The C3–C4 spin correlation in cyclobutenedione from density matrices under an energy cap

Cyclobutenedione, C₄H₂O₂, is the planar ring C(O)–C(O)–CH–CH, numbered 1 to 4 in that order, with O5 on C1 and O6 on C2. The ring atoms lie on a circle in the yz plane, with z pointing from its centre to the middle of C1–C2 and numbers increasing from +z towards +y, and outside bonds are radial. Its bonds, and their symmetric copies, are C1–C2 = 1.58, C2–C3 = 1.51, C3–C4 = 1.36, C1–O5 = 1.19 and C–H = 1.09 Å. Ĥ is the Coulomb Hamiltonian of 6 π electrons (36 more are frozen) in 6 orbitals: π₁² π₂² π₃² of Hartree–Fock (RHF) in cc-pVDZ, and the 3 virtual π combinations closest to the STO-3G space. Its rounded integrals define a finite-basis problem, not the continuum one. Energies are in mEh, with totals counted from E(RHF) = −302.320 Eh. The Fock levels are π₁ −612 (23% each on C1 and C2), π₂ −539 (34% each on O5 and O6), π₃ −425 (37% each on C3 and C4), π₄ 151 (33% each on C3 and C4), π₅ 177 (27% each on C1 and C2) and π₆ 392 (25% each on C1 and C2). Percentages are uncertified weights of orbitals on atoms and, below, of vectors in excitations i → a of the RHF determinant (only the largest are listed).

ψ is the lowest of 92 ¹A₁ states (in C₂v), and A is the C3–C4 spin correlation, the scalar product of the π spins on the two atoms. Operators are projected on these states. Atomic orbitals are the valence STO-3G functions, projected on the active orbitals and Löwdin-orthogonalized. Enclose ⟨A⟩ in ψ by semidefinite programs over the 201 elements of the one- and two-electron density matrices, given the electron number N, the spin S and an upper bound U on the energy. Bounds are rounded outwards. Widths are taken from the printed bounds; other table entries, intermediate steps and diagnostics use unrounded values.

On the ¹A₁ states, verified factorizations give A₋ = −0.75 ≤ A ≤ A₊ = 0.25. Every state has ⟨O†O⟩ ≥ 0 for O ~ aa (D), a†a† (Q) and a†a (G), and ⟨O†O + OO†⟩ ≥ 0 for aaa (T1) and a†aa (T2). For O ~ a†a that keep its spin and spatial symmetry, the eigenstate ψ also obeys 6 Brillouin equations ⟨[Ĥ, O]⟩ = 0 (B) and, being the lowest, stability, ⟨[O†, [Ĥ, O]]⟩ ≥ 0 (St). So ⟨A⟩ lies between the extremes of A over all density matrices that pass these tests and have ⟨Ĥ⟩ ≤ U; no gap is needed. With U = −76.41, from full CI, verified dual solutions give these intervals, whose widths are in units of 0.123, the distance from RHF's −0.292 to the uncertified true −0.415:
conditions | largest block | seconds | energy ≥ | ⟨A⟩ | width
D and occupations ≤ 2 | 12 | 0.11 | −1304 | [−2.25, 1.04] | 27
DQ | 12 | 0.11 | −122 | [−0.77, −0.07] | 5.7
DQG | 18 | 0.25 | −80.8 | [−0.47, −0.33] | 1.1
DQG + B | 18 | 0.26 | −80.8 | [−0.46, −0.34] | 0.98
DQG + T1 + T2 | 108 | 4.2 | −76.456 | [−0.422, −0.408] | 0.11
DQG + T1 + T2 + B | 108 | 4.2 | −76.456 | [−0.421, −0.409] | 0.098

B removes 14% of the DQG width. It cannot raise the energy bound, since the relaxed set is closed under orbital rotations. T1 and T2 take the distance from that bound to U from 4.39 to 0.046, for which a square-root law predicts a width of 0.14×√(0.046/4.39) ≈ 0.014; it is 0.014. Keeping occupations between 0 and 2, DQG + B gives [−0.48, −0.33] without D, [−0.47, −0.32] without Q and [−0.75, −0.07] without G.

On states of this N and S, with the squares O†O sorted by O's spin, the DQG certificates read, with rounded multipliers, A + 0.47 ⪰ 0.00730(U − Ĥ) + squares, whose mean in ψ includes 38% from triplet G, 32% from singlet G and 14% from singlet Q; and −0.33 − A ⪰ 0.00767(U − Ĥ) + squares, whose mean in ψ includes 39% from singlet G, 24% from triplet G and 21% from singlet Q. DQG's extreme one-electron density matrices (uncertified) differ most in:
element | at the minimum | in ψ | at the maximum
π₃–π₅ | 0.122 | 0.064 | −0.038
π₃ | 1.874 | 1.923 | 1.938
π₂–π₄ | 0.021 | 0.036 | 0.081
π₁–π₅ | 0.014 | 0.026 | 0.069
The minimum has |⟨[Ĥ, O]⟩| = 54 for the rotation of π₃ into π₅, and a violated doublet T2 condition, led by a†(π₃) a(π₄) a(π₁). The maximum has |⟨[Ĥ, O]⟩| = 60 for the rotation of π₃ into π₅, and a violated doublet T2 condition, led by a†(π₃) a(π₁) a(π₄).

Looser caps give these intervals, beside the extremes over genuine states under the same cap:
cap U | all ¹A₁ states (uncertified) | DQG | DQG + B | DQG + B + St
none | – | [A₋, A₊] | [A₋, A₊] | [A₋, A₊]
0 (RHF) | [−0.65, −0.13] | [−0.66, −0.09] | [−0.62, −0.13] | [−0.62, −0.13]
−72.2 (CISD) | [−0.48, −0.35] | [−0.50, −0.31] | [−0.49, −0.32] | [−0.49, −0.32]
−76.41 (full CI) | [−0.4167, −0.4134] | [−0.47, −0.33] | [−0.46, −0.34] | [−0.46, −0.34]

The RHF value, −0.2924, is first excluded by DQG, and DQG + T1 + T2 + B proves that correlation in this space lowers ⟨A⟩ by 0.116 to 0.129. ⟨A⟩ is negative, as DQ is the first to prove. Since separable states of two orbitals cannot go below −1/4, these two are entangled.